Barta bounds for the 5fπ level of NHe⁸⁺ at R = 2.5

An electron in ℝ³ has H = −½Δ − 7/r_A − 2/r_B in atomic units, with A and B fixed 2.5 apart. With ξ = (r_A+r_B)/2.5 and η = (r_B−r_A)/2.5, 5fπ is ρe^(iφ)f(ξ)g(η), in cylindrical ρ and φ, where f has one node and g has 2 nodes. We enclose its energy E without any integral.

Bounds are rounded outwards (lower ones down, upper ones up). Gaps come from the printed bounds.

For E = −(8/25)p², 2r_Ar_B(H−E) acts on fg as the sum of
X = −(ξ²−1)∂² − 4ξ∂ + p²(ξ²−1) − 22.5ξ and Y = −(1−η²)∂² + 4η∂ + p²(1−η²) − 12.5η.
X's second eigenvalue α and Y's third β grow with p and cancel at 5fπ, so α + β ≥ 0 at some p proves E ≥ −(8/25)p². Barta's inequality, applied between the nodes, keeps them within the ranges of Xf/f and Yg/g for trial functions with the right numbers of nodes. These ratios have poles unless Xf and Yg vanish at the nodes.

From below, take p = 2.276, t = (ξ−1)/(ξ+1) in [0,1), and f = (ξ+1)^(2.9429) e^(−2.276ξ)h(t). Then Xf/f has the term (4.552×4.9429 − 22.5)ξ ≥ 0.0000808, and the rest is −19.2819 − 11.6036t − [t(1−t)²h″ + (2 − 5.2182t − 5.8858t²)h′]/h. Put h = (t−0.30693)exp(∫v dt) with v ≈ 0.5294, which makes Xf vanish at 0.30693. That makes the rest
−13.8245 − 1.4429t + 2.6176t² − 0.2803t³,
whose turning and end values are −13.8245 at t = 0, −14.0297 at 0.29 and −12.9301 at 1. Adding the ξ term's 0.0000808, α ≥ −14.030.
Put g = (η−0.0563)(η−0.7363)exp(∫v dη) with v = ℓ + (η−0.0563)(η−0.7363)(−0.1055), where ℓ ≈ 1.5701 + 0.2384η has the least degree that makes Yg vanish at 0.0563 and 0.7363. Then Yg/g = 5.1802 − 12.5η − 5.1802η² − (1−η²)(2.7736 + 0.7974η − 0.2267η² − 0.0679η³ + 0.0111η⁴) + 4η(1.5658 + 0.3220η − 0.1055η²) − (−11.6281 − 7.0804η − 1.1209η² + 0.422η³), the last bracket coming from differentiating the factor (η−0.0563)(η−0.7363). That is
14.0347 + 0.0460η + 0.2291η² + 0.0214η³ − 0.2378η⁴ − 0.0679η⁵ + 0.0111η⁶,
whose turning and end values are 14.0377 at η = −1, 14.0631 at −0.72, 14.0323 at −0.10, 14.1192 at 0.70 and 14.0365 at 1. So β ≥ 14.032, α + β ≥ 0.002, and E ≥ −(8/25)(2.276)² ≥ −1.6577. Here and below, coefficients are shown rounded, but each step and value uses the exact ones.

From above, take p = 2.25, and f = (ξ+1)^(3) e^(−2.25ξ)h(t). Then Xf/f has the term (4.5×5 − 22.5)ξ = 0, and the rest is −19.5 − 12t − [t(1−t)²h″ + (2 − 5t − 6t²)h′]/h. Put h = (t−0.3119)exp(∫v dt) with v ≈ 0.4848, which makes Xf vanish at 0.3119. That makes the rest
−14.0573 − 2.1742t + 2.4093t² − 0.2350t³,
whose turning and end values are −14.0573 at t = 0, −14.5719 at 0.49 and −14.0573 at 1. So α ≤ −14.057.
Put g = (η−0.055)(η−0.736)exp(∫v dη) with v = ℓ + (η−0.055)(η−0.736)(−0.09), where ℓ ≈ 1.5655 + 0.2418η has the least degree that makes Yg vanish at 0.055 and 0.736. Then Yg/g = 5.0625 − 12.5η − 5.0625η² − (1−η²)(2.7523 + 0.7976η − 0.1832η² − 0.0563η³ + 0.0081η⁴) + 4η(1.5618 + 0.3130η − 0.09η²) − (−11.6305 − 7.0044η − 1.1095η² + 0.36η³)
= 13.9407 − 0.0460η + 0.2343η² + 0.1339η³ − 0.1913η⁴ − 0.0563η⁵ + 0.0081η⁶,
whose turning and end values are 13.9602 at η = −1, 14.0063 at −0.69, 13.9386 at 0.09, 14.0324 at 0.89 and 14.0235 at 1. So β ≤ 14.033, α + β ≤ −0.024, and E ≤ −(8/25)(2.25)² ≤ −1.620.

At p = 2.276, α's floor −14.030 becomes −15.82 with the node 0.30693 at 0.29693 and −14.63 with the node 0.30693 at 0.31693. At p = 2.276, β's floor 14.032 becomes 12.32 with the node 0.0563 at 0.0063, 10.80 with the node 0.0563 at 0.1063, 7.01 with the node 0.7363 at 0.6863, 8.62 with the node 0.7363 at 0.7863 and 13.26 without the coefficient −0.1055. Without (ξ+1)^(2.9429), Xf/f would fall like −13.396ξ and give no bound.

Tuning p, the nodes and the polynomials in the two exponents, of the listed degrees in t and η, gives these bounds on E. It starts from a fit to the finite-difference results below. The slack is how far the floors lie under α and β at the true p.
degrees | lower | upper | gap/(−E) | slack under α, β | time
1, 2 | −1.678 | −1.613 | 3.9% | 0.09, 0.3 | 0.2 s
1, 3 | −1.658 | −1.623 | 2.1% | 0.09, 0.03 | 0.1 s
2, 4 | −1.6505 | −1.6483 | 0.13% | 0.02, 0.0005 | 0.1 s
2, 5 | −1.6505 | −1.6483 | 0.13% | 0.02, 0.0005 | 0.2 s
3, 6 | −1.64908 | −1.64889 | 0.012% | 0.0003, 0.0001 | 0.1 s
4, 8 | −1.6490543 | −1.6490468 | 0.00045% | 6×10⁻⁵, 1×10⁻⁶ | 0.2 s
5, 10 | −1.64904970 | −1.64904900 | 4.2×10⁻⁵% | 2×10⁻⁶, <10⁻⁶ | 0.3 s

Finite differences, uncertified, give E ≈ −1.64905 and α = −β ≈ −14.05, with f vanishing at t ≈ 0.308 and g vanishing at η ≈ 0.055 and 0.736.